Temple and Schur bounds for Cr₃Cu as a triangle with a dangling site

Sites 1, 2, 4 are Cr³⁺ (s = 3/2); site 3 is Cu²⁺ (s = 1/2). H = Σ J Sᵢ·Sⱼ over 4 bonds (model values, cm⁻¹):
J = 20 on 1–3, 2–3
J = 16 on 3–4
J = 3 on 1–2
Bound E(S), the lowest energy of total spin S, and find the ground state's spin.

Bounds are rounded outwards (lower ones down, upper ones up), and the squared elements w and the terms of Schur's sum are rounded up. Errors and differences come from the printed numbers.

With S(…) summing spins, H is H₀ = 3 S₁·S₂ + 20 S(1,2,4)·S₃ plus V = −4 S₃·S₄. If S(1,2) and S(1,2,4) have spins a and b, H₀ has Kambe's levels ε = 1.5 a(a+1) − 10 b(b+1) + 10 S(S+1) − 18.75. Also −4 S₃·S₄ ≥ −4×(1/2)×(3/2) = −3.

By Weyl, a sector's nth level is at least its nth ε − 3; ρ is this bound for n = 2. Its first Kambe state has ⟨H⟩ = η ≥ E, where each bond of V adds J × projection factors × the dot product of the groups it joins. V's squared elements w to other states follow from 6j symbols, and only nonzero ones are listed. Temple gives E ≥ η − Σw/(ρ − η) if η < ρ. The Schur complement gives E ≥ L if L < ρ and Σ w/(ε − 3 − L) ≤ η − L.

S = 4, 3 multiplets: (a, b) = (3, 9/2) at ε = −48.25, (2, 7/2) at 32.75, (3, 7/2) at 41.75.
  η = −48.25 − 4×(1/3)×(−11/4) = −535/12, between −44.58334 and −44.58333, and ρ = 29.75.
  To (3, 7/2) at 41.75: w = 4²×5/9 < 8.8889
  Temple: E ≥ −44.58334 − 8.8889/74.33333 ≥ −44.703.
  Schur: L = −44.6899 works, as 8.8889/83.4399 ≤ 0.10654 ≤ 0.10656.

S = 3, 5 multiplets: (a, b) = (2, 7/2) at ε = −47.25, (3, 7/2) at −38.25, (1, 5/2) at 16.75, (2, 5/2) at 22.75, …
  η = −47.25 − 4×(3/7)×(−9/4) = −1215/28, between −43.3929 and −43.3928, and ρ = −41.25.
  To (2, 5/2) at 22.75: w = 4²×24/49 < 7.837
  Temple: E ≥ −43.3929 − 7.837/2.1428 ≥ −47.051.
  Schur: L = −43.517 works, as 7.837/63.267 ≤ 0.1239 ≤ 0.1241.

S = 2, 7 multiplets: (a, b) = (1, 5/2) at ε = −43.25, (2, 5/2) at −37.25, (3, 5/2) at −28.25, (0, 3/2) at 3.75, …
  η = −43.25 − 4×(3/5)×(−7/4) = −39.05, and ρ = −40.25.
  To (1, 3/2) at 6.75: w = 4²×9/25 = 5.76
  Temple fails, as η ≥ ρ.
  Schur: L = −40.251 works, as 5.76/44.001 ≤ 0.131 ≤ 1.201. Only L < ρ stops L from rising, although V doesn't couple the first state to the second.

Diagonalization certifies −44.6882 ≤ E(4) ≤ −44.6881. Errors from that upper end, relative to η − E ≈ −44.58333 + 44.6881 = 0.10477, with Schur and Ritz keeping the lowest Kambe states exactly:
  Weyl: ≥ −51.25 (6263%)
  Temple: ≥ −44.703 (14%)
  1 to 2 states: ≥ −44.6899 (1.7%), ≤ −44.58333 (100%)
With the true second level, about 29.750, in place of ρ, Temple's formula would give −44.58333 − 8.8889/74.33333 ≈ −44.703, an error of 14%.

For other spins Weyl gives E(1) ≥ −39.25 from (0, 3/2), E(0) ≥ −26.25 from (1, 1/2), E(5) ≥ 48.75 from (3, 9/2). So S = 4 is lowest, by between −43.517 + 44.6881 = 1.1711 and −43.3928 + 44.6882 = 1.2954 cm⁻¹.